Bounds on the spin states of a ligand-bridged ring of three spin-1/2 ions

The cluster has six orbitals and nine electrons, with model parameters in eV:
- ions A, B and C: orbital d₁ at ε = −1; U = 3
- ligands L, M and P: orbital p at ε = 0; no interaction
Each atom has Σ εᵢnᵢ + U Σ nᵢ↑nᵢ↓. The hopping −t Σσ (c†ᵢσ cⱼσ + h.c.) has t = 1 for A(d₁)–L(p), B(d₁)–L(p), B(d₁)–M(p), C(d₁)–M(p), C(d₁)–P(p) and A(d₁)–P(p).

E(S) is this finite model's lowest energy with total spin S, measured from −3 eV, the rounded minimum without hopping. Which spin is lowest, and how much of the Hilbert space does a proof need?

Bounds are rounded outwards (lower ones down, upper ones up, after a tiny safety margin that can shift even round values). Differences and percentages come from the printed numbers.

Write n(s) for an atom with n electrons and spin s. The atomic multiplets used below are
- A, B and C: 0(0) at 0; 1(1/2) at −1; 2(0) at 1
- L, M and P: 0 for any filling

Sort the states of spin S into classes by the multiplet on each atom, merging classes that differ by a symmetry of the bond pattern. If a state's parts have lengths xₖ, then ⟨H⟩ ≥ Σ fₖxₖ² − 2Σ τₖₗxₖxₗ, where fₖ is class k's atomic energy and τₖₗ, for l < k, is the norm of the hopping between two classes. So this comparison matrix's lowest eigenvalue bounds E(S) from below. The matrix has 12 classes for S = 1/2 and six classes for S = 3/2.

class | A L B M C P | f | τ to earlier rows, S = 1/2 | τ to earlier rows, S = 3/2 | x² at the bound, S = 1/2 | true weight
1 | 1(1/2) 2(0) 1(1/2) 2(0) 1(1/2) 2(0) | 0 | – | – | 0.279 | 0.387
2 | 2(0) 2(0) 1(1/2) 1(1/2) 1(1/2) 2(0) | 2 | – | – | 0.047 | 0.023
3 | 2(0) 2(0) 1(1/2) 2(0) 1(1/2) 1(1/2) | 2 | 2.45 to 1 | 2.45 to 1 | 0.375 | 0.392
4 | 2(0) 2(0) 1(1/2) 2(0) 0(0) 2(0) | 3 | 1.73 to 2, 1.41 to 3 | no such state | 0.067 | 0.042
5 | 2(0) 2(0) 1(1/2) 1(1/2) 2(0) 1(1/2) | 4 | 1.41 to 2, 2.00 to 3 | 1.41 to 2, 2.00 to 3 | 0.102 | 0.065
6 | 2(0) 2(0) 1(1/2) 2(0) 2(0) 0(0) | 4 | 2.00 to 3 | no such state | 0.042 | 0.034
7 | 2(0) 2(0) 2(0) 1(1/2) 1(1/2) 1(1/2) | 4 | 1.41 to 3 | 1.41 to 3 | 0.033 | 0.031
8 | 2(0) 2(0) 2(0) 2(0) 1(1/2) 0(0) | 4 | 1.73 to 2 | no such state | 0.007 | 0.003
9 | 2(0) 2(0) 0(0) 2(0) 2(0) 1(1/2) | 5 | 1.41 to 4, 2.00 to 5 | no such state | 0.016 | 0.005
10 | 2(0) 2(0) 2(0) 2(0) 0(0) 1(1/2) | 5 | 1.00 to 4, 1.73 to 7, 1.00 to 8 | no such state | 0.007 | 0.005
11 | 2(0) 1(1/2) 2(0) 1(1/2) 2(0) 1(1/2) | 6 | 2.45 to 5 | 2.45 to 5 | 0.008 | 0.003
12 | 2(0) 2(0) 2(0) 1(1/2) 2(0) 0(0) | 6 | 1.41 to 5, 1.41 to 6, 1.73 to 7, 1.00 to 8 | no such state | 0.017 | 0.010

With their entries unrounded, the matrices' lowest eigenvalues are at least −2.841 and −2.065. Next, keep all states below a cut in f. Alone they give an upper bound. Keeping their coupling to the rest, whose own block is replaced by floors from its comparison matrix, gives a lower bound. For S = 1/2 the cuts keep 2, 20 and 62 of 70 states. The last row is a verified diagonalization, and the others took 0.1 s in all.

method | E(1/2) | E(3/2)
classes by charge alone | ≥ −2.841 | ≥ −2.065
classes by multiplet | ≥ −2.841 | ≥ −2.065
cut at 1 eV | [−2.841, 0.001] | [−2.065, 0.001]
cut at 3 eV | [−2.841, −1.645] | [−2.065, −1.645]
cut at 6 eV | [−2.410, −2.319] | [−2.065, −2.022]
all states | [−2.4097, −2.4096] | [−2.0645, −2.0644]

For S = 1/2 the multiplet bound misses the last row's upper end by 0.4314 eV, or 18% of |E(1/2)|, which measures the gain from hopping. Making the true state's couplings between classes all negative changes nothing, so the slack comes from its parts not attaining the norms and floors. The ground state is a doublet, and the quartet is 345.1 to 345.3 meV higher. Given its upper bound, the rows down to classes by charge alone already exclude the other spin shown.

With every hopping scaled, the bound by multiplet and a numerical eigenvector give these brackets.

factor | E(1/2) | E(3/2) | width/|E(1/2)|
0.25 | [−0.1885, −0.1838] | [−0.17959, −0.17958] | 2.6%
0.5 | [−0.762, −0.698] | [−0.65029, −0.65028] | 9.2%
1.5 | [−5.423, −4.579] | [−3.76783, −3.76782] | 18%
2 | [−8.138, −6.919] | [−5.59525, −5.59524] | 18%